A parabolic quantum dot with Rashba coupling and an exchange field

An electron in the continuum plane has H = ½π² + ½r² + 2(σ_xπ_y − σ_yπ_x) + ½σ_z, with π = p, Pauli matrices σ and ħ = m = e = 1. Enclose E, the lowest level with J = L_z + σ_z/2 = 3/2.

Bounds, including intermediate ones, are rounded outwards (lower ones down, upper ones up). Relative gaps come from the printed numbers.

With n₊ and n₋ circular quanta, L_z = n₊ − n₋ and the energy is 1 + n₊ + n₋ + ½σ_z. The coupling raises n₊ while turning ↑ to ↓, with the squared element 4(n₊ + 1), and raises n₋ while turning ↓ to ↑, with 4(n₋ + 1). The sector is a chain with energies aᵢ and bonds bᵢ from i to i + 1:
i | n₊, n₋, spin | aᵢ | bᵢ²
0 | 1, 0, ↑ | 2.5 | 8
1 | 2, 0, ↓ | 2.5 | 4
2 | 2, 1, ↑ | 4.5 | 12
3 | 3, 1, ↓ | 4.5 | 8
4 | 3, 2, ↑ | 6.5 | 16
5 | 4, 2, ↓ | 6.5 | 12
6 | 4, 3, ↑ | 8.5 | 20
7 | 5, 3, ↓ | 8.5 | 16
8 | 5, 4, ↑ | 10.5 | 24
9 | 6, 4, ↓ | 10.5 | 20
10 | 6, 5, ↑ | 12.5 | 28
11 | 7, 5, ↓ | 12.5 | 24
12 | 7, 6, ↑ | 14.5 | 32
13 | 8, 6, ↓ | 14.5 | 28

Read as a gauge field, the coupling costs 4, and the diamagnetic inequality gives H ≥ 1 − 4 − 0.5 = −3.5.

Cutting the chain gives upper bounds. For lower bounds, Cauchy–Schwarz trades each bond b of the tail for shifts −w and −b²/w of its two sites. If the tail then stays above ε, there are at most as many levels below ε as negative pivots dᵢ = aᵢ − ε − bᵢ²/dᵢ₊₁.

Keep 6 sites, with w alternating between 2 and 2.7 from b₅ on. Site 6 becomes 8.5 − 2.7 − 12/2 ≥ −0.200, and site 7 becomes 8.5 − 2 − 20/2.7 ≥ −0.908. Every two sites these rise by 0 and 0.52. At ε = −1.170:
  d₅ = 7.67 − 2 ≈ 5.67
  d₄ = 7.67 − 16/5.67 ≈ 4.84813
  d₃ = 5.67 − 8/4.84813 ≈ 4.01988
  d₂ = 5.67 − 12/4.01988 ≈ 2.68484
  d₁ = 3.67 − 4/2.68484 ≈ 2.18015
  d₀ = 3.67 − 8/2.18015 ≈ 0.00053
With no negative pivots, E ≥ −1.170. The plain cut at ε = −1.138 has
  d₅ = 7.638
  d₄ = 7.638 − 16/7.638 ≈ 5.5432
  d₃ = 5.638 − 8/5.5432 ≈ 4.19479
  d₂ = 5.638 − 12/4.19479 ≈ 2.77731
  d₁ = 3.638 − 4/2.77731 ≈ 2.19776
  d₀ = 3.638 − 8/2.19776 ≈ −0.0021
With one negative pivot, E ≤ −1.138.

Keep 12 sites, with w alternating between 2 and 2.4 from b₁₁ on. Site 12 becomes 14.5 − 2.4 − 24/2 ≥ 0.1000000, and site 13 becomes 14.5 − 2 − 32/2.4 ≥ −0.8333334. Every two sites these rise by 0 and 0.33. At ε = −1.1625387:
  d₁₁ = 13.6625387 − 2 ≈ 11.6625387
  d₁₀ = 13.6625387 − 28/11.6625387 ≈ 11.2616892
  d₉ = 11.6625387 − 20/11.2616892 ≈ 9.88660619
  d₈ = 11.6625387 − 24/9.88660619 ≈ 9.2350120504
  d₇ = 9.6625387 − 16/9.2350120504 ≈ 7.93000170788
  d₆ = 9.6625387 − 20/7.93000170788 ≈ 7.14047114734
  d₅ = 7.6625387 − 12/7.14047114734 ≈ 5.98197732633
  d₄ = 7.6625387 − 16/5.98197732633 ≈ 4.98783782316
  d₃ = 5.6625387 − 8/4.98783782316 ≈ 4.05863731354
  d₂ = 5.6625387 − 12/4.05863731354 ≈ 2.705881311579
  d₁ = 3.6625387 − 4/2.705881311579 ≈ 2.184277261524
  d₀ = 3.6625387 − 8/2.184277261524 ≈ 0.00000000085
With no negative pivots, E ≥ −1.1625387. The plain cut at ε = −1.1625348 has
  d₁₁ = 13.6625348
  d₁₀ = 13.6625348 − 28/13.662535 ≈ 11.6131347
  d₉ = 11.6625348 − 20/11.6131347 ≈ 9.9403469
  d₈ = 11.6625348 − 24/9.9403469 ≈ 9.24813214
  d₇ = 9.6625348 − 16/9.24813214 ≈ 7.93245571
  d₆ = 9.6625348 − 20/7.93245571 ≈ 7.14124748
  d₅ = 7.6625348 − 12/7.14124748 ≈ 5.982156122
  d₄ = 7.6625348 − 16/5.982156122 ≈ 4.987913865
  d₃ = 5.6625348 − 8/4.987913865 ≈ 4.058657865
  d₂ = 5.6625348 − 12/4.058657865 ≈ 2.70589238
  d₁ = 3.6625348 − 4/2.70589238 ≈ 2.18427941
  d₀ = 3.6625348 − 8/2.18427941 ≈ −0.00000030
With one negative pivot, E ≤ −1.1625348.

In exact arithmetic, with gaps relative to the oscillator energy 1:
sites | first w | lower | upper | relative gap | seconds
1 | 4 | −1.6 | 2.6 | 4.2 | 0.03
2 | 2 | −1.6 | −0.3 | 1.3 | 0.04
3 | 3.3 | −1.26 | −0.73 | 0.53 | 0.04
4 | 2 | −1.24 | −0.99 | 0.25 | 0.04
5 | 2.9 | −1.175 | −1.088 | 0.087 | 0.04
6 | 2 | −1.170 | −1.138 | 0.032 | 0.04
8 | 2 | −1.1630 | −1.1605 | 0.0025 | 0.04
10 | 2 | −1.16256 | −1.16243 | 1.3e-4 | 0.04
12 | 2 | −1.1625387 | −1.1625348 | 3.9e-6 | 0.04
15 | 2.3 | −1.162538238 | −1.162538226 | 1.2e-8 | 0.04

The eigenstate's weights on sites 0 to 11 are about 0.2173, 0.3643, 0.1991, 0.1450, 0.0466, 0.0208, 0.0049, 0.0016, 2.9e-4, 7.2e-5, 1.1e-5 and 2.2e-6 (uncertified). They give ⟨σ_z⟩ ≈ −0.064.

The lowest level at six values of J:
J | without the coupling | lower | upper
3/2 | 2.5 | −1.16254 | −1.16253
1/2 | 1.5 | −1.45972 | −1.45971
−1/2 | 0.5 | −1.50001 | −1.49999
−3/2 | 1.5 | −1.21534 | −1.21533
−5/2 | 2.5 | −0.79450 | −0.79449
−7/2 | 3.5 | −0.29447 | −0.29446
Of these, J = −1/2 is the lowest.